Two coupled potential curves

(a) A particle on the line with two internal states has H = −d²/dx² + [[V₁, C], [C, V₂]] (ħ²/2m = 1), with V₁ = 4x² + 4x, V₂ = 9x² + 1 and C = 3. Enclose its lowest energy E₀.
(b) As in (a), with V₂ = 9x² + 2.
(c) As in (a), with V₂ = 9x² + 4.

Bounds are rounded outwards (lower ones down, upper ones up). Gaps and percentages come from the rounded numbers as printed.

(a) Each channel obeys −d²/dx² ≥ W′ − W² with a W of its own. So with Uᵢ = Vᵢ + Wᵢ′ − Wᵢ², H ≥ E if U₁ > E and (U₁ − E)(U₂ − E) ≥ C² everywhere.

The uncoupled oscillators' W₁ = 2x + 1 and W₂ = 3x give the constants 1 and 4, so E₀ ≥ 5/2 − √((3/2)² + 9) = 5/2 − 3√5/2 > −0.855.

Take W₁ = 19x/10 + 3/4 and W₂ = 57x/20 + 2/5, and E = −3/4. Then
  U₁ − E = 39x²/100 + 23x/20 + 167/80 = (39/100)(x + 115/78)² + 967/780
  U₂ − E = 351x²/400 − 57x/25 + 111/25
  (U₁ − E)(U₂ − E) − C² = 13689x⁴/40000 + 4797x³/40000 + 150621x²/160000 + 693x/2000 + 537/2000 = (13689/40000)x²(x + 41/234)² + (7447/8000)(x + 126/677)² + 31989/135400
so E₀ ≥ −3/4 = −0.75.

Upper bound. Put exp(−a(x − bᵢ)²/2) in channel i, with overlap exp(−a(b₁ − b₂)²/4). For a = 11/5, b₁ = −2/5 and b₂ = −1/5, the channels' energies are 11/10 + 10/11 − 24/25 = 577/550 and 11/10 + 45/22 + 34/25 = 1239/275, and their coupling is 3e^(−11/500). So E₀ ≤ 611/220 − √((1901/1100)² + 9e^(−11/250)) < −0.628.

So −0.750 ≤ E₀ ≤ −0.628, a gap of 5.7% of the height above the lower adiabatic curve's minimum (2.15). Numerically (uncertified) E₀ ≈ −0.6614. On the same scale the lower bounds −0.855 and −0.750 miss it by 9.0% and 4.1%, and the upper by 1.6%.

(b) The uncoupled oscillators' W₁ = 2x + 1 and W₂ = 3x give the constants 1 and 5, so E₀ ≥ 3 − √(2² + 9) = 3 − √13 > −0.606.

Take W₁ = 31x/16 + 3/4 and W₂ = 45x/16 + 1/2, and E = −1/2. Then
  U₁ − E = 63x²/256 + 35x/32 + 15/8 = (63/256)(x + 20/9)² + 95/144
  U₂ − E = 279x²/256 − 45x/16 + 81/16
  (U₁ − E)(U₂ − E) − C² = 17577x⁴/65536 + 4095x³/8192 + 873x²/4096 + 135x/512 + 63/128 = (x + 4/3)²[(17577/65536)(x − 112/279)² + 3251/15872] + (1/16)(x − 23/192)² + 9893/196608
so E₀ ≥ −1/2 = −0.5.

For a = 11/5, b₁ = −2/5 and b₂ = −1/5, the channels' energies are 11/10 + 10/11 − 24/25 = 577/550 and 11/10 + 45/22 + 59/25 = 1514/275, and their coupling is 3e^(−11/500). So E₀ ≤ 721/220 − √((2451/1100)² + 9e^(−11/250)) < −0.407.

So −0.500 ≤ E₀ ≤ −0.407, a gap of 4.4% of the height above the lower adiabatic curve's minimum (2.10). Numerically (uncertified) E₀ ≈ −0.4305. On the same scale the lower bounds −0.606 and −0.500 miss it by 8.4% and 3.3%, and the upper by 1.1%.

(c) The uncoupled oscillators' W₁ = 2x + 1 and W₂ = 3x give the constants 1 and 7, so E₀ ≥ 4 − √(3² + 9) = 4 − 3√2 > −0.243.

Take W₁ = 31x/16 + 13/16 and W₂ = 23x/8 + 5/8, and E = −1/6. Then
  U₁ − E = 63x²/256 + 109x/128 + 1109/768 = (63/256)(x + 109/63)² + 713/1008
  U₂ − E = 47x²/64 − 115x/32 + 1277/192
  (U₁ − E)(U₂ − E) − C² = 2961x⁴/16384 − 1061x³/4096 − 8923x²/24576 + 1943x/4096 + 89089/147456 = (x + 1)²[(2961/16384)(x − 5083/2961)² + 3751/94752] + (1/8)(x − 19/96)² + 1999/73728
so E₀ ≥ −1/6 > −0.167.

For a = 11/5, b₁ = −2/5 and b₂ = −1/5, the channels' energies are 11/10 + 10/11 − 24/25 = 577/550 and 11/10 + 45/22 + 109/25 = 2064/275, and their coupling is 3e^(−11/500). So E₀ ≤ 941/220 − √((3551/1100)² + 9e^(−11/250)) < −0.085.

So −0.167 ≤ E₀ ≤ −0.085, a gap of 4.0% of the height above the lower adiabatic curve's minimum (2.05). Numerically (uncertified) E₀ ≈ −0.1037. On the same scale the lower bounds −0.243 and −0.167 miss it by 6.8% and 3.1%, and the upper by 0.91%.